Magnetization steps of spins 1/2 on a square prism with all its sides capped

All 12 sites have spin s = 1/2. H = Σ J Sᵢ·Sⱼ over 28 bonds:
J = 4 on 1–2, 1–4, 1–9, 1–12, 2–3, 2–9, 2–10, 3–4, 3–10, 3–11, 4–11, 4–12, 5–6, 5–8, 5–9, 5–12, 6–7, 6–9, 6–10, 7–8, 7–10, 7–11, 8–11, 8–12
J = 1 on 1–5, 2–6, 3–7, 4–8
Bound the lowest energy E(S) of each total spin. With M the total Sᶻ, which M are provably the ground state's in H − hM?

Bounds on E(S) are rounded outwards (lower ones down, upper ones up). Gaps, steps and percentages come from the printed numbers.

The polarized state has E(6) = 24×1 + 4×0.25 = 25. A magnon Σ uᵢS⁻ᵢ lowers this by ε if εuᵢ = Σⱼ J sⱼ(uᵢ − uⱼ). Here Σⱼ J sⱼ is 8.5 on {1…8} and 8 on {9,10,11,12}, which leads to ε(ε − 4)²(ε − 5)(ε − 8)(ε − 9)²(ε − 12)⁴(ε − 13) = 0. The largest ε is 13. Magnons are bosons whose hard cores and SᶻSᶻ repulsion (J > 0) only raise the energy, so E(6 − k) ≥ 25 − 13k, and ε is the saturation field. A mode with this ε has u = 1 on {1,3,6,8} and −1 on {2,4,5,7}, and 0 elsewhere.

For S = 3, split H − 12.5M into solvable pieces and their symmetry images, whose minima add up to a lower bound. S(A) sums the spins on the sites A, and a ⊗ b → c gives the sizes of two spins and of their sum. M′ is a piece's own M:
  1.75 S(1,2,9)² − 5.25M′ is least at spin 1/2: 1.75×0.75 − 5.25×(1/2) = −1.3125 [8 images]
  0.25 S(1,5,9)² − 0.75M′ is least at spin 1/2: 0.25×0.75 − 0.75×(1/2) = −0.1875 [8 images]
  0.5 S(1,3)·S(2,4) − 0.5M′ is least at 1 ⊗ 1 → 0: 0.5×(−2) − 0.5×0 = −1; likewise S(5,7)·S(6,8)
Bonds in several pieces get their full J: 3.5 + 0.5 = 4 on 1–2, 1–9; 2×0.5 = 1 on 1–5 (and bonds equivalent by symmetry). The pieces' fields total 2×5.25 + 2×0.75 + 0.5 = 12.5 on 1…8; 2×5.25 + 2×0.75 = 12 on 9, 10, 11, 12. The field missing on single spins costs at most 4×0.5×(1/2) = 1. Subtract the squares' s(s+1) terms, 36. The sum is −8×1.3125 − 8×0.1875 − 2×1 − 1 − 36 = −51, so at M = S, E(S) ≥ −51 + 12.5S.

A moment bound minimizes ⟨H⟩ requiring only ⟨O†O⟩ ≥ 0 for spin polynomials O of a given degree (at degree 3, scalars and vectors on connected sites), and that S² acts as S(S+1) in the moments used. From degree 2 it also uses two facts about a sector's lowest state: ⟨[H, Sᵢ·Sⱼ×Sₖ]⟩ = 0, and ⟨[O, [H, O]]⟩ ≥ 0 for O = Σ c Sᵢ·Sⱼ. At S = 3 the sizes are 9 (<0.1 s), 131 (0.1 s) and 861 (1 s) moments. Certified bounds on E(S), with the pieces retuned for each S:
S | multiplets | magnons ≥ | pieces ≥ | degree 1 ≥ | degree 2 ≥ | degree 3 ≥ | trial ≤
5 | 11 | 12.000 | 12.000 | −8.494 | 11.481 | 11.999 | 12.000
4 | 54 | −1.000 | −1.000 | −18.873 | −0.940 | 0.005 | 0.029
3 | 154 | −14.000 | −13.500 | −27.001 | −10.932 | −10.375 | −10.057
2 | 275 | −27.000 | −25.667 | −32.872 | −18.198 | −17.649 | −17.405
1 | 297 | −40.000 | −25.667 | −36.475 | −22.006 | −21.073 | −20.254
0 | 132 | −53.000 | −25.667 | −37.501 | −23.286 | −22.268 | −21.959

Relative to the spectrum's width, about 25 + 21.959 = 46.959, the worst gaps to the trial energies are 66% for magnons (at S = 0), 18% for pieces (at S = 2), 44% for degree 1 (at S = 5), 3.7% for degree 2 (at S = 1) and 1.7% for degree 3 (at S = 1).

M = S is lowest wherever its trial energy − hS is below the lower bound − hS′ of every other spin S′. That proves these steps below saturation:
  M = 0 between h = 0 and −21.073 + 21.959 = 0.886
  M = 1 between h = −20.254 + 22.268 = 2.014 and −17.649 + 20.254 = 2.605
  M = 2 between h = −17.405 + 21.073 = 3.668 and −10.375 + 17.405 = 7.03
  M = 3 between h = −10.057 + 17.649 = 7.592 and 0.005 + 10.057 = 10.062
  M = 4 between h = 0.029 + 10.375 = 10.404 and 12 − 0.029 = 11.971
  M = 5 between h = 12 − 0.005 = 11.995 and 25 − 12 = 13
The widest of these, at 1/3 of the full M, spans 26% of the saturation field.